Enclosing the natural occupation numbers of trimethylborane

Trimethylborane, C₃H₉B, has the SMILES CB(C)C, whose order numbers its heavy atoms. The conformer taken has these (x, y, z) in Å and their images under x → −x: C1 (0, 0.95, 1.27), B2 (0, 0, 0), C3 (0, 0.62, −1.45), C4 (0, −1.57, 0.19), H on C1 (−0.87, 1.62, 1.23), H on C1 (0, 0.44, 2.24), H on C3 (0.87, 0.26, −2.02), H on C3 (0, 1.72, −1.49), H on C4 (0.87, −1.88, 0.78), H on C4 (0, −2.15, −0.74). Ĥ is the Coulomb Hamiltonian of 6 electrons (26 more are frozen) in 9 orbitals: 11a′² 12a′² 13a′² of Hartree–Fock (RHF) in cc-pVDZ, and the span of their 6 most occupied MP2 natural virtuals. Its rounded integrals define a finite-basis problem, not the continuum one. Energies are in mEh, with totals counted from E(RHF) = −143.555 Eh. The Fock levels are 11a′ −509 (50% on H), 12a′ −436 (34% on C3), 13a′ −433 (31% on C1), 14a′ 597, 15a′ 607, 16a′ 690 (47% on H), 17a′ 748 (51% on B2), 18a′ 754 and 19a′ 756. Percentages are uncertified weights of orbitals on atoms (all H together) and, below, of vectors in excitations i → a of the RHF determinant (only the largest are listed).

ψ is the lowest of 2520 ¹A′ states (in Cs), and n₁ ≥ … ≥ n₉ are the eigenvalues of its spin-summed one-electron density matrix. Given sharp floors L under its energy and β under the next level, bound them from the energies E and occupations of trial states φ: configuration interaction truncated by excitation rank. Bounds are rounded outwards. Widths are taken from the printed bounds; other table entries, intermediate steps and diagnostics use unrounded values.

As an exception, sums of occupations come from their rounded bounds. The margin (±) from Weyl's inequality is rounded up.

The second ¹A′ level (49% 12a′ → 14a′), rounded down, is β = 699. A verified Cholesky factorization of Ĥ − β plus a rank-one term proves that only ψ lies below it (this step needs the whole matrix, and is not timed below). A converged Temple bound gives L ≈ −21.62442. By Eckart, the angle between φ and ψ has sin²θ ≤ (E − L)/(β − L). Half of any orbital's occupation is a probability, sin²α, and no measurement separates two states by more than their angle, so α moves by at most θ. By min–max this holds for each n_k.

CISD lies 0.20495 above L, so θ ≤ arcsin √(0.20495/720.624) ≈ 0.01687. Its n₄ = 0.00564 has α = 0.0531, so ψ's lies between 2 sin²(0.0531 − θ) and 2 sin²(0.0531 + θ), in [0.0026, 0.0098]. Its n₃ = 1.9894 has α = 1.4978, so ψ's lies between 2 sin²(1.4978 − θ) and 2 sin²(1.4978 + θ), in [1.9839, 1.9938]. Weyl's inequality with the trace distance gives only n₄ = 0.0056 ± 0.0338, which does not even prove it positive. The last column divides by the uncertified true n₄ = 0.00581.
φ | dimension | ms to find φ | E − L | θ ≤ | true θ (uncertified) | n₃ of φ | of ψ | n₄ of φ | of ψ | width/n₄
RHF | 1 | <0.1 | 21.6 | 0.175 | 0.11 | 2 | [1.939, 2] | 0 | [0, 0.061] | 10
CISD | 190 | 2 | 0.205 | 0.0169 | 0.0082 | 1.9894 | [1.9839, 1.9938] | 0.0056 | [0.0026, 0.0098] | 1.2
CISDT | 770 | 46 | 0.113 | 0.0126 | 0.0057 | 1.9892 | [1.9852, 1.9926] | 0.0057 | [0.0033, 0.0088] | 0.95
CISDTQ | 1715 | 460 | 0.000323 | 0.000670 | 0.00026 | 1.9891 | [1.98887, 1.98928] | 0.0058 | [0.00566, 0.00596] | 0.052
CISDTQ5 | 2345 | 1400 | 9.27×10⁻⁵ | 0.000359 | 0.00013 | 1.9891 | [1.98896, 1.98919] | 0.0058 | [0.00573, 0.00589] | 0.028

With CISDTQ5's θ ≤ 0.000359:
occupation | φ's natural orbital | in φ | α | in ψ
n₁ | 100% 11a′ | 1.99743 | 1.53496 | [1.99738, 1.99749]
n₂ | 94% 12a′ | 1.98919 | 1.49721 | [1.98908, 1.98930]
n₃ | 94% 13a′ | 1.98908 | 1.49682 | [1.98896, 1.98919]
n₄ | 60% 14a′ | 0.00581 | 0.05392 | [0.00573, 0.00589]
n₅ | 64% 15a′ | 0.00573 | 0.05355 | [0.00565, 0.00581]
n₆ | 74% 17a′ | 0.00423 | 0.04600 | [0.00416, 0.00430]
n₇ | 35% 19a′ | 0.00293 | 0.03826 | [0.00287, 0.00299]
n₈ | 35% 18a′ | 0.00290 | 0.03812 | [0.00285, 0.00296]
n₉ | 80% 16a′ | 0.00271 | 0.03680 | [0.00265, 0.00277]

The weak occupations, from n₄ on, add up to [0.02391, 0.02472], while 6 less the others gives [0.02402, 0.02458]. Provably none lies between 0.02 and 1.98, a common rule for choosing active orbitals. Lowering L by 0.1 would widen n₄ to [0.0035, 0.0087], by 1 to [0.0005, 0.0166] and by 10 to [0, 0.059].

Varying B2–C3 (moving its two sides rigidly), with new orbitals, CISDTQ5 gives:
B2–C3 | E − L | β − L | θ ≤ | n₃ of φ | of ψ | n₄ of φ | of ψ
1.40 Å | 0.000137 | 714 | 0.000439 | 1.9881 (13a′) | [1.98796, 1.98824] | 0.0065 (15a′) | [0.00644, 0.00666]
1.58 Å | 9.27×10⁻⁵ | 721 | 0.000359 | 1.9891 (13a′) | [1.98896, 1.98919] | 0.0058 (14a′) | [0.00573, 0.00589]
1.80 Å | 0.000222 | 660 | 0.000580 | 1.9805 (13a′) | [1.98025, 1.98071] | 0.0134 (14a′) | [0.01317, 0.01356]

So n₄ is lower at 1.58 Å than at any other value shown.